Ising model on the centred rectangular lattice, with J₁, J₂, J₃, J₅ and h

The infinite centred rectangular lattice consists of the integer points (x, y) with x + y even, with metric R² = x² + 2y². Each site has a spin σ = ±1, and H = Σ J σᵢσⱼ − Σ h σᵢ, counting each pair once, with couplings labelled by symmetry class.

class | R² | example | pairs per site
1 | 3 | (0,0) to (1,1) | 2
2 | 4 | (0,0) to (2,0) | 1
3 | 8 | (0,0) to (0,2) | 1
5 | 12 | (0,0) to (2,2) | 2

Bound the ground-state energy per site, E₀, for (J₁, J₂, J₃, J₅, h) = (3, −1, 1, 1, 3), (−3, 1, 1, 2, 4), (6, 6, 3, 1, 14), (10, 4, 5, 1, 44) and (8, 1, 6, 6, 5).

With spatial averages M = ⟨σ⟩ and C = ⟨σᵢσⱼ⟩, the energy per site is E = 2J₁C₁ + J₂C₂ + J₃C₃ + 2J₅C₅ − hM. An inequality that holds in every state of a small cluster can be averaged over all the cluster's symmetry images. That makes it a linear constraint on these moments in any configuration, periodic or not. Below, a, b, c, … are the values on a cluster's sites, in order, and brackets give the classes of their pairs. Each step adds a constraint that the last optimum violates, and minimizes E again. The steps were picked from a wider search, with the final certificate known.

For (3, −1, 1, 1, 3), E = −3M + 6C₁ − C₂ + C₃ + 2C₅. Term by term, E ≥ −13 at the moments (M, C₁, C₂, C₃, C₅) = (1, −1, 1, −1, −1).
On the pair a (0,0), b (2,2) [in class 5], L₁ = ⟨(1−a)(1−b)⟩ = 1 − 2M + C₅ ≥ 0. It was −2 at the last optimum; now linear programming gives E ≥ −10 at (0, −1, 1, −1, −1).
On the straight row a (0,0), b (1,1), c (2,2) [ab, bc in class 1; ac in 5], ⟨(a+b+c)²⟩ = 3 + 4C₁ + 2C₅ ≥ 1, as the sum is odd, so L₂ = 1 + 2C₁ + C₅ ≥ 0. It was −2; now E ≥ −9 at (1, −1, 1, −1, 1).
On (0,0), (1,1) [in class 1], L₃ = ⟨(1−a)(1−b)⟩ = 1 − 2M + C₁ ≥ 0. It was −2; now E ≥ −6 at (0, −1, 1, −1, 1).
On (0,0), (2,0), (0,2) [ab in 2; ac in 3; bc in 5], (a−b+c)² ≥ 1 gives L₄ = 1 − C₂ + C₃ − C₅ ≥ 0. It was −2; now E ≥ −5 at (1/3, −1/3, 1, −1/3, −1/3).
The certificate is E + 5 = (1/2)L₁ + (5/2)L₂ + L₃ + L₄, in which no term is negative. From above, a search of periodic cells suggests σ = −1 only where y ≡ 0 mod 3 (3-site cell). Per cell 4 of 6, 0 of 3, 2 of 3 and 4 of 6 pairs are antiparallel, which matches the optimum, so E₀ = −5.
Relative to the ordering energy (a uniformly random configuration’s energy minus this one’s), 5, the gap went 160%, 100%, 80%, 20%, 0, and dropping one constraint reopens it to 10% (L₁), 100% (L₂), 40% (L₃) or 20% (L₄). For general couplings the multipliers are (4J₃ + 8J₅ + h − 4J₁)/6 on L₁, (4J₁ + 2J₃ + 4J₅ − h)/6 on L₂, (2J₁ − 2J₃ − 4J₅ + h)/3 on L₃, J₃ on L₄ and −J₂ − J₃ on (1 − C₂). Varying J₃ alone, the proof holds for 1/4 ≤ J₃ ≤ 1. Below 1/4 the structure is beaten by σ = −1 only where x ≡ 0 mod 2 (2-site cell), with moments (0, −1, 1, 1, 1).

For (−3, 1, 1, 2, 4), E = −4M − 6C₁ + C₂ + C₃ + 4C₅. With L₁ to L₄, E ≥ −12 at (0, 1, −1, −1, −1).
On the sites of L₂, (a−b+c)² ≥ 1 gives L₅ = 1 − 2C₁ + C₅ ≥ 0. It was −2; now E ≥ −8 at (1, 1, −1, −1, 1).
On (0,0), (0,2) [in class 3], L₆ = ⟨(1−a)(1−b)⟩ = 1 − 2M + C₃ ≥ 0. It was −2; now E ≥ −6 at (1, 1, −1, 1, 1).
On (0,0), (2,0) [in class 2], L₇ = ⟨(1−a)(1−b)⟩ = 1 − 2M + C₂ ≥ 0. It was −2, but (0, 0, −1, −1, −1) still reaches −6.
On the sites of L₄, (a+b+c)² ≥ 1 gives L₈ = 1 + C₂ + C₃ + C₅ ≥ 0. It was −2; now E ≥ −16/3 at (1/3, 1/3, −1/3, −1/3, −1/3).
On a (0,0), b (2,0), c (1,1), d (0,2) [ac, bc, cd in 1; ab in 2; ad in 3; bd in 5], ⟨(a+b−c+d−1)²⟩ = 5 − 4M − 6C₁ + 2C₂ + 2C₃ + 2C₅ ≥ 1, so L₉ = 2 − 2M − 3C₁ + C₂ + C₃ + C₅ ≥ 0. It was −2/3; now E ≥ −24/5 at (1/5, 1/5, −3/5, 1/5, −3/5).
On the rectangle a (0,0), b (2,0), c (0,2), d (2,2) [ab, cd in 2; ac, bd in 3; ad, bc in 5], ⟨(a+b+c+d−1)²⟩ = 5 − 8M + 4C₂ + 4C₃ + 4C₅ ≥ 1, so L₁₀ = 1 − 2M + C₂ + C₃ + C₅ ≥ 0. It was −2/5; now E ≥ −14/3 at (1/3, 1/3, −1/3, 1/3, −1/3).
The certificate is E + 14/3 = L₁ + 2L₅ + (2/3)L₉ + (1/3)L₁₀. Take σ = −1 only where 5x − y ≡ 0, 2, 6, 20 mod 24 (12-site cell). Per cell 8 of 24, 6 of 12, 6 of 12 and 16 of 24 pairs are antiparallel, and the moments are (1/3, 1/3, 0, 0, −1/3), so E₀ = −14/3.
Relative to the ordering energy, 14/3, the gap went 157%, 71%, 29%, 29%, 14%, 2.9%, 0, and dropping one constraint reopens it to 14% (L₁), 71% (L₅), 7.1% (L₉) or 2.9% (L₁₀). The simpler choice of σ = +1 everywhere has moments (1, 1, 1, 1, 1), so the certificate's nonzero term is L₁₀ = 2, and it lies (1/3)·2 = 2/3 above the lower bound.

For (6, 6, 3, 1, 14), E = −14M + 12C₁ + 6C₂ + 3C₃ + 2C₅. With L₁ to L₁₀, E ≥ −19 at (0, −1, −1, −1, 1).
On (0,0), (2,0), (1,1) [ac, bc in 1; ab in 2], (a+b+c)² ≥ 1 gives L₁₁ = 1 + 2C₁ + C₂ ≥ 0. It was −2; now E ≥ −11 at (1/3, −1/3, −1/3, −1/3, 1/3).
On the sites of L₉, ⟨(a+b+c+d−1)²⟩ = 5 − 8M + 6C₁ + 2C₂ + 2C₃ + 2C₅ ≥ 1, so L₁₂ = 2 − 4M + 3C₁ + C₂ + C₃ + C₅ ≥ 0. It was −2/3; now E ≥ −29/3 at (1/3, −1/3, −1/3, −1/3, 1).
On the rhombus a (1,−1), b (0,0), c (2,0), d (1,1) [ab, ac, bd, cd in 1; bc in 2; ad in 3], ⟨(a+b+c+d−1)²⟩ = 5 − 8M + 8C₁ + 2C₂ + 2C₃ ≥ 1, so L₁₃ = 2 − 4M + 4C₁ + C₂ + C₃ ≥ 0. It was −4/3; now E ≥ −43/5 at (1/5, −1/5, −3/5, 1/5, −1/5).
The certificate is E + 43/5 = (7/5)L₇ + (2/5)L₁₀ + (8/5)L₁₁ + (8/5)L₁₂ + L₁₃. Take σ = −1 only where 2x + y ≡ 0, 2 mod 5 (5-site cell). Per cell 6 of 10, 4 of 5, 2 of 5 and 6 of 10 pairs are antiparallel, which matches the optimum, so E₀ = −43/5.
Relative to the ordering energy, 43/5, the gap went 121%, 28%, 12%, 0, and dropping one constraint reopens it to 16% (L₇), 1.3% (L₁₀), 12% (L₁₁), 4.7% (L₁₂) or 12% (L₁₃). For general couplings the multipliers are (4J₂ + 3h − 4J₁ − 8J₃ − 4J₅)/10 on L₇, (2J₂ + 6J₃ − 2J₁ − 2J₅ − h)/5 on L₁₀, (4J₁ + 6J₂ − 2J₃ + 4J₅ − 3h)/10 on L₁₁, (2J₁ − 2J₂ − 6J₃ + 12J₅ + h)/5 on L₁₂ and J₃ − 2J₅ on L₁₃. Varying h alone, the proof holds for 28/3 ≤ h ≤ 16. Above 16 the structure is beaten by σ = −1 only where x ≡ 0 mod 3 (3-site cell), with moments (1/3, −1/3, −1/3, 1, −1/3).

For (10, 4, 5, 1, 44), E = −44M + 20C₁ + 4C₂ + 5C₃ + 2C₅. With L₁ to L₁₃, E ≥ −22 at (1/2, 0, 0, 0, 0).
On a (0,0), b (2,0), c (1,1), d (0,2), e (2,2) [ac, bc, cd, ce in 1; ab, de in 2; ad, be in 3; ae, bd in 5], ⟨(a+b+c+d+e−2)²⟩ = 9 − 20M + 8C₁ + 4C₂ + 4C₃ + 4C₅ ≥ 1, so L₁₄ = 2 − 5M + 2C₁ + C₂ + C₃ + C₅ ≥ 0. It was −1/2; now E ≥ −21 at (1/2, 0, 0, 0, 1/2).
The certificate is E + 21 = 12L₃ + 2L₆ + L₇ + L₁₃ + 2L₁₄. Take σ = −1 only where 3x − y ≡ 0 mod 8 (4-site cell). Per cell 4 of 8, 2 of 4, 2 of 4 and 2 of 8 pairs are antiparallel, which matches the optimum, so E₀ = −21.
Relative to the ordering energy, 21, the gap went 4.8%, 0, and dropping one constraint reopens it to 57% (L₃), 2.9% (L₆), 3.8% (L₇), 6.3% (L₁₃) or 4.8% (L₁₄). As C₅ = 1/2 − (1/2)L₃ − (5/8)L₆ − (5/8)L₇ − (3/8)L₁₃ + L₁₄, any configuration within ε of E₀ has 1/2 − (5/8)ε ≤ C₅ ≤ 1/2 + (1/2)ε.

For (8, 1, 6, 6, 5), E = −5M + 16C₁ + C₂ + 6C₃ + 12C₅. With L₁ to L₁₄, E ≥ −17 at (0, 0, 1, −1, −1).
The certificate is E + 17 = 8L₂ + (5/2)L₁₀ + (3/2)(1 − C₂) + (7/2)(1 + C₃) + (3/2)(1 + C₅). Take σ = −1 only where y ≡ 0, 1 mod 4 (4-site cell). Per cell 4 of 8, 0 of 4, 4 of 4 and 8 of 8 pairs are antiparallel, which matches the optimum, so E₀ = −17.
Relative to the ordering energy, 17, dropping one constraint reopens the gap to 79% (L₂). Dropping just L₁₀ costs nothing. The simpler choice of σ = −1 only where y ≡ 0 mod 3 (3-site cell) has moments (1/3, −1/3, 1, −1/3, −1/3), so the certificate's nonzero terms are L₁₀ = 2/3, 1 + C₃ = 2/3 and 1 + C₅ = 2/3, and it lies (5/2)·(2/3) + (7/2)·(2/3) + (3/2)·(2/3) = 5 above the lower bound.

The searches whose results were kept took 0.5 s.